A particle in a convex hexagon

The vertices are A(0, 0), B(4, 0), C(8, 1), D(8, 3), E(4, 6) and F(1, 7). Bound the lowest eigenvalue λ of the continuum −∇² with hard walls.

Bounds are rounded outwards (lower ones down, upper ones up), and mean energies are rounded up. Gaps and errors come from the printed bounds.

Each side has a linear function d that vanishes on it, and a point's distance from it is d/|∇d|.

side | function | length | value at (4, 3) | length/distance
AB | d₁ = y | 4 | 3 | 4/3
BC | d₂ = 4y + 4 − x | √17 | 12 | 17/12
CD | d₃ = 8 − x | 2 | 4 | 1/2
DE | d₄ = 36 − 3x − 4y | 5 | 12 | 25/12
EF | d₅ = 22 − x − 3y | √10 | 9 | 10/9
FA | d₆ = 7x − y | 5√2 | 25 | 2

The area is S = 39, the perimeter P = 25.3565, and the last column adds up to Q = 8.4444. As 31d₁ + 7d₄ + 3d₆ = 252, the inradius is R ≤ 252/(31 + 35 + 15√2) ≤ 2.890. With j = 2.4048255… the first zero of J₀, the classical inequalities for convex regions give:

name | inequality | bound
Hersch | λ ≥ (π/2R)² | 0.2954
Makai | λ ≥ (πP/4S)² | 0.2607
Faber–Krahn | λ ≥ πj²/S | 0.4658
Pólya–Szegő | λ ≤ j²Q/2S | 0.6261
Pólya | λ ≤ (πP/2S)² | 1.044

Next, |∇ψ|² = (1/10)(∂xψ + 3∂yψ)² + (1/10)(3∂xψ − ∂yψ)². The longest chords in these directions are (11/5)×(1, 3) (between A and (11/5, 33/5)) and (5/2)×(3, −1) (between C and (1/2, 7/2)). On a chord t×v, the squared derivative along v costs at least π²/t², so λ ≥ π²(5/242 + 2/125) ≥ 0.3618.

Barta's bound is the infimum of −∇²φ/φ for a positive φ. With φ = d₁ d₃^0.7 d₄^0.5 d₅^0.5 d₆ that ratio is

0.21/d₃² + 6.25/d₄² + 2.5/d₅² + 4/(d₁d₄) + 3/(d₁d₅) + 2/(d₁d₆) − 2.1/(d₃d₄) − 0.7/(d₃d₅) + 9.8/(d₃d₆) − 7.5/(d₄d₅) + 17/(d₄d₆) + 4/(d₅d₆).

Exact Bernstein coefficients on 13 triangles show it to be at least 0.374. At (3.9, 2.9), where d = (2.9, 11.7, 4.1, 12.7, 9.4, 24.4), it is 0.3754. This bound is below Faber–Krahn's.

Crouzeix–Raviart elements prove λ₂ ≥ 1.16, so Temple's bound is mean − variance/(1.16 − mean). The trial states are d₁d₂d₃d₄d₅d₆ times a polynomial. The mean energy and variance below belong to the polynomial that is best for Temple, and Rayleigh's upper bound has its own.

degree | terms | mean | variance | Temple | Rayleigh | gap/Rayleigh | time
0 | 1 | 0.6894 | 0.439 | no bound | 0.6894 | – | 8 ms
1 | 3 | 0.5821 | 0.211 | 0.2169 | 0.5741 | 62% | 9 ms
2 | 6 | 0.6108 | 0.20867 | 0.2308 | 0.5599 | 59% | 10 ms
4 | 15 | 0.6160 | 0.18253 | 0.2804 | 0.5446 | 49% | 20 ms
6 | 28 | 0.5961 | 0.1568 | 0.3180 | 0.5399 | 41% | 30 ms
8 | 45 | 0.5842 | 0.135 | 0.3497 | 0.5381 | 35% | 50 ms

Lehmann–Goerisch with 806 quintic finite-element functions gives 0.5364276 ≤ λ ≤ 0.5364278. Measured from the latter, Temple's error at degree 8 is about 110 times Rayleigh's. At B, with 166.0°, ψ grows as r^1.08, but these polynomials as r².